Boundary terms in a cluster bound for the extended Hubbard model of poly(2,5-thiazolylene oxide)

An infinite chain of C3HNOS units is modelled by one π orbital on each of the sites A, C, D (carbon); B (imine nitrogen); E (sulfur); F (two-coordinate oxygen). Each cell's bonds, with the far end's cell offset in brackets, are of seven types:
  α: A–B, with t = 2.6
  β: C–D, with t = 2.6
  γ: B–C, with t = 2.2
  δ: D–F, with t = 1.8
  ζ: F–A(1), with t = 1.8
  θ: A–E, with t = 1.7
  ι: D–E, with t = 1.7
Coordination numbers are 3 for A and D, and 2 for B, C, E and F.

  H = Σ_bonds [−t T_ij + V q_i q_j] + Σ_sites [(U/2) q_i² + ε q_i],

with T_ij = Σ_σ (c†_iσ c_jσ + h.c.) and q_i = n_i − Z_i. Here V = 2 and U = 8; ε = 0, Z = 1 on A, C and D; ε = −1.2, Z = 1 on B; ε = 0, Z = 2 on E; ε = −2, Z = 2 on F. Energies are in eV. There are n = 4/3 electrons per site, or 8 per cell, and e is the ground-state energy per site.

Take the clusters I = A0 B0 C0 D0 E0 F0 and II = F0 A1 B1 C1 D1 E1, with sites numbered 1 to 6 in that order. Sites are named by position, so B1 is site B of cell 1. Which equalities between the means of equivalent operators raise their lower bound on e most, once the weights of H's own terms are optimized?

Bounds are rounded outwards (lower ones down, upper ones up). Gaps and percentages come from the printed numbers.

Averaging a ground state over the lattice's symmetries keeps its energy and gives equivalent terms equal means. So if a cluster operator h has the same total coefficient, for each type of term, as one cell of H − μ Σ q_i, then 6e = ⟨h⟩, which is at least the lowest level λ of h over all sectors of particle number and Sᶻ. Each bound has its own best μ, and a cluster's means refer to a mixture of the lowest states of h with the right density. Cluster I has the bonds α 12, β 34, γ 23, δ 46, θ 15, ι 45. Cluster II has the bonds α 23, β 45, γ 34, ζ 12, θ 26, ι 56. Equal weights on all their symmetric copies give
  h on I = −1.3(T_12 + T_34) − 1.1 T_23 − 1.8 T_46 − 0.85(T_15 + T_45) + 2(q_1² + q_2² + q_3² + q_4² + q_5² + q_6²) + (q_1 q_2 + q_1 q_5 + q_2 q_3 + q_3 q_4 + q_4 q_5) + 2 q_4 q_6 − 0.6 q_2 − q_6 − μ[0.5(q_1 + q_2 + q_3 + q_4 + q_5 + q_6)],
  h on II = −1.3(T_23 + T_45) − 1.1 T_34 − 1.8 T_12 − 0.85(T_26 + T_56) + 2(q_1² + q_2² + q_3² + q_4² + q_5² + q_6²) + (q_2 q_3 + q_2 q_6 + q_3 q_4 + q_4 q_5 + q_5 q_6) + 2 q_1 q_2 − 0.6 q_3 − q_1 − μ[0.5(q_1 + q_2 + q_3 + q_4 + q_5 + q_6)],
and, adding the two λ, e ≥ −1.5595 at μ ≈ 0.00. The largest sector has 400 states. Some of the means that should agree are (uncertified)
  q_1² in I 0.300, q_2² in II 0.369;
  q_2² in I 0.330, q_3² in II 0.366;
  q_2 in I 0.115, q_3 in II 0.213;
  q_4² in I 0.356, q_5² in II 0.303;
  T_12 in I 1.553, T_23 in II 1.465;
  T_34 in I 1.470, T_45 in II 1.580;
  q_3 q_4 in I −0.194, q_4 q_5 in II −0.219;
  T_23 in I 0.810, T_34 in II 0.785;
  T_15 in I 0.610, T_26 in II 0.589;
  q_1 q_5 in I −0.061, q_2 q_6 in II −0.046;
  q_1 in I 0.023, q_2 in II −0.007;
  q_3 in I 0.098, q_4 in II 0.010;
  q_4 in I 0.055, q_5 in II 0.085.
The optimized weights, at μ = 0.71, round to
  h on I = −0.09 T_12 − 2.56 T_34 − 1.11 T_23 − 1.8 T_46 − 0.36 T_15 − 1.21 T_45 − 0.17 q_1² + 0.64 q_2² + 3.48 q_3² + 4.13 q_4² + 1.81 q_5² + 1.94 q_6² + 0.08 q_1 q_2 + 1.9 q_3 q_4 + 1.07 q_2 q_3 + 2 q_4 q_6 − 0.2 q_1 q_5 + 2.1 q_4 q_5 − 0.35 q_2 − 1.27 q_6 − 0.07 q_1 − 0.43 q_3 − 0.62 q_4 − 0.3 q_5.
  h on II = −2.51 T_23 − 0.04 T_45 − 1.09 T_34 − 1.8 T_12 − 1.34 T_26 − 0.49 T_56 + 4.17 q_2² + 3.36 q_3² + 0.52 q_4² − 0.13 q_5² + 2.19 q_6² + 2.06 q_1² + 1.92 q_2 q_3 + 0.1 q_4 q_5 + 0.93 q_3 q_4 + 2 q_1 q_2 + 2.2 q_2 q_6 − 0.1 q_5 q_6 − 1.56 q_3 − 1.44 q_1 − 0.64 q_2 − 0.28 q_4 − 0.09 q_5 − 0.41 q_6.
With 0, 1, 2, … electrons the lowest levels are about 38.54, 22.35, 11.76, 6.14, 1.34, −1.73, −3.87, −4.471, −4.462, −4.464, −3.92, 1.05, 9.66 on I; 42.34, 25.78, 14.63, 8.09, 2.28, −1.26, −3.97, −4.509, −4.504, −4.507, −3.98, 0.31, 8.30 on II. The proved minima give e ≥ [−4.4713 − 4.5086]/6 ≥ −1.4967. A separate certificate, not shown, has less rounded coefficients, and its own minima over all particle numbers give −1.4944.

Upper bounds come from trial states. Uncorrelated sites, filled at random so as to minimize just the on-site terms, have energy 0. A Hartree–Fock state (local spins up to 0.20, hardly any net spin) gives e ≤ −1.2250. Matrix-product states of bond dimension 16 and 40 give e ≤ −1.4235 and −1.4238. A gap is the distance from a lower bound to −1.4238, relative to the energy 1.4238 gained over the uncorrelated sites.

If operators O₁ and O₂ are equivalent in the lattice, a multiple of O₁ − O₂ may be added to h, and the best one forces ⟨O₁⟩ = ⟨O₂⟩. We write S_i for the spin at i, X_ij = Σ_σ (c†_iσ c_jσ + h.c.)(n_i,−σ − ½), Y_ij = Σ_σ (c†_iσ c_jσ + h.c.)(n_i,−σ − n_j,−σ)² and S_ij = ½ c†_i σ c_j + h.c. (σ being the Pauli matrices). For the five types of operator whose means disagree most, among simple ones on up to three orbitals, imposing just the most violated relation gives
  T_24 in II − T_13 in I, with mean 0.143: e ≥ −1.4834;
  T_24 in I − T_35 in II, with mean 0.133: e ≥ −1.4844;
  S_3·S_14 in I − S_4·S_25 in II, with mean 0.080: e ≥ −1.4898;
  q_5² T_24 in II − q_4² T_13 in I, with mean 0.079: e ≥ −1.4892;
  S_3·S_25 in II − S_2·S_14 in I, with mean 0.077: e ≥ −1.4900.
Each step below makes such trials and keeps the best, reoptimizing all coefficients. An arrow is a translation, and ~ another symmetry.
step | O₁ | O₂ | their sites | ⟨O₁⟩, ⟨O₂⟩ before | both after | lower bound | its rise as a share of the starting gap
1 | T_24 in II | T_13 in I | A1 C1 → A0 C0 | −0.095, −0.238 | −0.153 | −1.4834 | 16%
2 | T_24 in I | T_35 in II | B0 D0 → B1 D1 | −0.060, −0.158 | −0.095 | −1.4795 | 5.5%
3 | T_35 in I | T_46 in II | C0 E0 → C1 E1 | −0.293, −0.356 | −0.314 | −1.4776 | 2.7%
4 | S_4·S_56 in II | S_3·S_45 in I | C1 D1 E1 → C0 D0 E0 | 0.184, 0.147 | 0.156 | −1.4764 | 1.7%
5 | S_1·S_23 in I | S_2·S_34 in II | A0 B0 C0 → A1 B1 C1 | 0.101, 0.063 | 0.076 | −1.4753 | 1.6%
6 | q_2 T_14 in I | q_3 T_25 in II | B0 A0 D0 → B1 A1 D1 | −0.053, −0.082 | −0.067 | −1.4743 | 1.4%
7 | q_2 T_45 in I | q_3 T_56 in II | B0 D0 E0 → B1 D1 E1 | 0.084, 0.059 | 0.071 | −1.4737 | 0.8%
8 | X_34 in I | X_45 in II | C0 D0 → C1 D1 | 0.045, 0.026 | 0.042 | −1.4733 | 0.6%
9 | S_3·S_46 in II | S_2·S_35 in I | B1 C1 E1 → B0 C0 E0 | 0.075, 0.060 | 0.066 | −1.4731 | 0.3%
10 | q_1² T_24 in I | q_2² T_35 in II | A0 B0 D0 → A1 B1 D1 | −0.046, −0.061 | −0.056 | −1.4727 | 0.6%
11 | q_5² T_24 in II | q_4² T_13 in I | D1 A1 C1 → D0 A0 C0 | −0.046, −0.059 | −0.055 | −1.4725 | 0.3%
12 | Y_24 in II | Y_13 in I | A1 C1 → A0 C0 | −0.047, −0.061 | −0.053 | −1.4722 | 0.4%
13 | Y_12 in I | Y_23 in II | A0 B0 → A1 B1 | 1.291, 1.277 | 1.280 | −1.4721 | 0.1%
14 | q_5 T_24 in II | q_4 T_13 in I | D1 A1 C1 → D0 A0 C0 | 0.124, 0.114 | 0.118 | −1.4720 | 0.1%
15 | S_2·S_56 in II | S_1·S_45 in I | A1 D1 E1 → A0 D0 E0 | 0.120, 0.112 | 0.115 | −1.4718 | 0.3%

Optimizing the weights of H's terms imposes 22 relations and gives −1.4944. Whole families, with P_ij = c†_i↑ c†_i↓ c_j↓ c_j↑ + h.c. and R_kij = c†_k↑ c†_k↓ (c_i↓ c_j↑ + c_j↓ c_i↑) + h.c., add to that:
family | more relations | lower bound | share of that gap closed
+ S_k·S_ij | 30 | −1.4755 | 27%
+ q_k S_i·S_j | 30 | −1.4763 | 26%
+ T_ij | 5 | −1.4775 | 24%
+ q_k² T_ij | 30 | −1.4800 | 20%
+ R_kij | 30 | −1.4804 | 20%
+ q_k T_ij | 30 | −1.4826 | 17%
+ X_ij | 20 | −1.4867 | 11%
+ Y_ij | 10 | −1.4883 | 8.6%
+ q_k² S_i·S_j | 30 | −1.4884 | 8.5%
+ q_i q_j² | 20 | −1.4904 | 5.7%
+ S_i·S_j | 10 | −1.4911 | 4.7%
+ q_k q_i q_j | 10 | −1.4920 | 3.4%
+ q_i q_j | 5 | −1.4926 | 2.5%
+ P_ij | 10 | −1.4929 | 2.1%
+ q_i² q_j² | 10 | −1.4937 | 1.0%
+ the families on up to two orbitals together | 90 | −1.4709 | 33%
The first eight families' largest mismatches at the optimized weights are S_3·S_14 in I 0.101 against S_4·S_25 in II 0.021; q_3 S_2·S_4 in II −0.009 against q_2 S_1·S_3 in I −0.024; T_24 in II −0.095 against T_13 in I −0.238; q_5² T_24 in II −0.017 against q_4² T_13 in I −0.096; R_234 in II −0.028 against R_123 in I −0.078; q_1 T_23 in I 0.090 against q_2 T_34 in II 0.032; X_41 in I 0.009 against X_52 in II −0.031; Y_24 in II −0.026 against Y_13 in I −0.094.
The last row took 9 s from a warm start, and the 15 chosen relations reach 96% of its gain over their starting point.

The gap 0.0471 of the best bound splits among the terms of H by the difference of their uncertified means:
term | coefficient per site | mean in the bound | in the best trial state | part of the gap
q_i² on A | 2/3 | 0.3301 | 0.3180 | −0.008
q_i² on B | 2/3 | 0.3461 | 0.3369 | −0.006
q_i on B | −0.2 | 0.1455 | 0.1381 | 0.001
q_i² on C | 2/3 | 0.3226 | 0.3144 | −0.005
q_i² on D | 2/3 | 0.3260 | 0.3121 | −0.009
q_i² on E | 2/3 | 0.1554 | 0.1582 | 0.002
q_i² on F | 2/3 | 0.0959 | 0.0726 | −0.016
q_i on F | −1/3 | −0.0936 | −0.0714 | −0.007
T_ij on α bonds | −13/30 | 1.4995 | 1.5429 | −0.019
q_i q_j on α bonds | 1/3 | −0.2071 | −0.2154 | −0.003
T_ij on β bonds | −13/30 | 1.5110 | 1.5566 | −0.020
q_i q_j on β bonds | 1/3 | −0.2059 | −0.2137 | −0.003
T_ij on γ bonds | −11/30 | 0.8694 | 0.7880 | 0.030
q_i q_j on γ bonds | 1/3 | −0.0955 | −0.0834 | 0.004
T_ij on δ bonds | −0.3 | 0.5177 | 0.3545 | 0.049
q_i q_j on δ bonds | 1/3 | −0.0476 | −0.0273 | 0.007
T_ij on ζ bonds | −0.3 | 0.5496 | 0.3939 | 0.047
q_i q_j on ζ bonds | 1/3 | −0.0445 | −0.0257 | 0.006
T_ij on θ bonds | −17/60 | 0.6237 | 0.6308 | −0.002
Three smaller terms, not listed, make up −0.001.

Result: −1.4709 ≤ e ≤ −1.4238 eV, a gap of 3.3%. The lower bound comes from adding the families on up to two orbitals together, by a separate certificate that is not shown. The best mean-field energy found, −1.2250, is too high by 0.1988 to 0.2459.